A lower bound from overlapping impurity models for a 12-site piece of the triangular lattice in the attractive Hubbard model

The sites, with one orbital each, lie on a triangular grid:

         1           2   3
   4   5   6       7   8
 9  10      11  12

The 16 nearest-neighbour bonds are 2–3, 4–5–6, 7–8, 9–10, 11–12, 1–5, 1–6, 2–7, 2–8, 3–8, 4–9, 4–10, 5–10, 6–11 and 7–12. The Hamiltonian is H = −t Σ hᵢⱼ + U Σ nᵢ↑nᵢ↓, where hᵢⱼ = Σσ (c†ᵢσ cⱼσ + h.c.) hops along a bond. Here t = 1 and U = −3, so energies are in units of t.

We bound E₀, the lowest energy of this finite lattice model with 12 electrons, by writing H as small impurity models plus free electrons.

Bounds are rounded outwards (lower ones down, upper ones up, after a tiny safety margin that can shift even round values). Gaps and their percentages come from the printed numbers.

The one-electron levels are −2.883, −2.655, −1.775, −1.103, −0.128, 0.521, 0.757, 1 (twice), 1.448, 1.819 and 2, so 12 free electrons close a shell below a gap of 0.236. The best determinant found gives −26.403 and a Lanczos vector of spin 0 over 853,776 determinants gives E₀ ≤ −27.561. The difference, 1.158, serves as the correlation energy.

Let P be the spin-summed density matrix of free electrons at a temperature τ. For τ = 1, the best of seven tried for single sites, the chemical potential is 0.16 and the occupations, each rounded from its full value, are 1.91, 1.89, 1.75, 1.56, 1.14, 0.82, 0.71, 0.60 (×2), 0.43, 0.32 and 0.27. In P, site i is tied to just one other orbital, its bath fᵢ ∝ Σ Pᵢⱼcⱼ over j ≠ i. Since −3n↑n↓ = −1.5(n − 1)² − 1.5(n − 1), we take from H, for each site, the two-orbital piece −1.5(nᵢ − 1)² − vΣσ(c†ᵢσfᵢσ + h.c.) + a(nᵢ − 1) + b(Σσ f†ᵢσfᵢσ − 1), with fᵢ normalized. What remains has no interaction, and the lowest energies of all the parts add up to a lower bound, although the fᵢ overlap. A piece's lowest energy is taken over all electron numbers. Below, fᵢ is row i of 100P, rounded and without its smallest entries, for the first of the equivalent sites; v, a and b are tuned; and the slack is the piece's mean in the symmetry-averaged trial state less its bound.

sites | fᵢ ∝ | v | a | b | energy ≥ | slack
1 | 38c₆ + 37c₅ − 4c₄ − 4c₉ − 4c₁₀ − 3c₁₁ − 2c₁₂ | 0.53 | −0.28 | −0.27 | −2.0501 | 0.088
2, 8 | 36c₃ + 36c₈ + 34c₇ − 3c₁₂ − 2c₁₁ | 0.66 | −0.18 | −0.38 | −2.3055 | 0.079
3 | 36c₂ + 36c₈ − 6c₇ − 5c₁₂ | 0.53 | −0.28 | −0.27 | −2.0501 | 0.094
4, 10 | 36c₉ + 36c₁₀ + 33c₅ − 4c₁ − 4c₆ − 2c₁₁ | 0.67 | −0.2 | −0.35 | −2.3065 | 0.094
5 | 37c₁ + 34c₆ + 33c₄ + 33c₁₀ − 5c₉ − 3c₁₁ − 2c₁₂ | 0.69 | −0.36 | −0.47 | −2.3315 | 0.107
6 | 39c₁₁ + 38c₁ + 34c₅ − 4c₄ − 4c₉ − 4c₁₀ − 2c₇ | 0.64 | −0.34 | −0.4 | −2.2401 | 0.104
7 | 39c₁₂ + 34c₂ + 34c₈ − 6c₃ − 2c₆ | 0.64 | −0.36 | −0.37 | −2.2337 | 0.100
9 | 36c₄ + 36c₁₀ − 5c₅ − 4c₁ − 4c₆ | 0.48 | −0.27 | −0.21 | −1.9801 | 0.059
11 | 41c₁₂ + 39c₆ − 3c₁ − 3c₅ − 2c₂ − 2c₄ − 2c₈ − 2c₁₀ | 0.55 | −0.34 | −0.26 | −2.1001 | 0.082
12 | 41c₁₁ + 39c₇ − 5c₃ − 3c₂ − 3c₈ − 2c₁ − 2c₅ | 0.55 | −0.34 | −0.25 | −2.0921 | 0.116

The 12 pieces add up to at least −26.3018. H's one-body matrix less theirs has eigenvalues e = 0.060, 0.245, 0.423, 0.495, 0.531, 0.533, 0.536 (twice), 0.537, 0.899, 1.163 and 1.332, and the remainder is Σ e(n − 1) over those orbitals. With 12 electrons Σ e(n − 1) is at least −2.716, so E₀ ≥ −2.716 − 26.3018 = −29.0178. The 12 pieces' slacks add up to 1.096, which is 75% of the 1.4568 between this and the upper bound. The pieces take so much hopping that the gap at the Fermi level shrinks from 0.236 to almost nothing in the remainder.

With P unrounded, τ sets how far the baths reach. A piece can also be a bond with its baths (orthogonalized to it and each other), any one-body terms and tuned shares of U. Each bound is found and verified in about 0.3 s for sites and 1.4 s for bonds, and gaps are shares of the correlation energy.

τ | neighbours' share of Σ Pᵢⱼ², i ≠ j | E₀ ≥ from 12 sites | gap | E₀ ≥ from 16 bonds | gap
0.1 | 85% | −29.975 | 208% | −28.593 | 89%
0.2 | 88% | −29.542 | 171% | −28.532 | 84%
0.3 | 91% | −29.370 | 156% | −28.458 | 77%
0.5 | 95% | −29.125 | 135% | −28.320 | 66%
0.7 | 97% | −28.995 | 124% | −28.244 | 59%
1 | 99% | −28.954 | 120% | −28.212 | 56%
2 | 99.9% | −29.040 | 128% | −28.248 | 59%

At τ = 1, the 19 connected triples with their baths (up to six orbitals, 50 s) give E₀ ≥ −27.800, a gap of 21%. Without baths, the bounds and gaps are −34.049 (560%) for sites, −32.128 (394%) for bonds, −29.908 (203%) for triples and −28.541 (85%) for connected sets of four. At best, −27.800 ≤ E₀ ≤ −27.561. At other U, the best of those temperatures give:

U | best determinant | E₀ ≤ | τ | E₀ ≥ from sites | gap | τ | E₀ ≥ from bonds | gap
−0.5 | −17.6711 | −17.7146 | 0.1 | −17.9567 | 557% | 0.1 | −17.8081 | 215%
−1 | −19.313 | −19.484 | 0.3 | −20.028 | 318% | 0.1 | −19.724 | 140%
−2 | −22.689 | −23.328 | 0.7 | −24.358 | 161% | 0.7 | −23.837 | 80%
−4 | −30.655 | −32.142 | 1 | −33.809 | 112% | 2 | −32.852 | 48%
−8 | −51.378 | −52.823 | 2 | −54.681 | 129% | 2 | −53.391 | 39%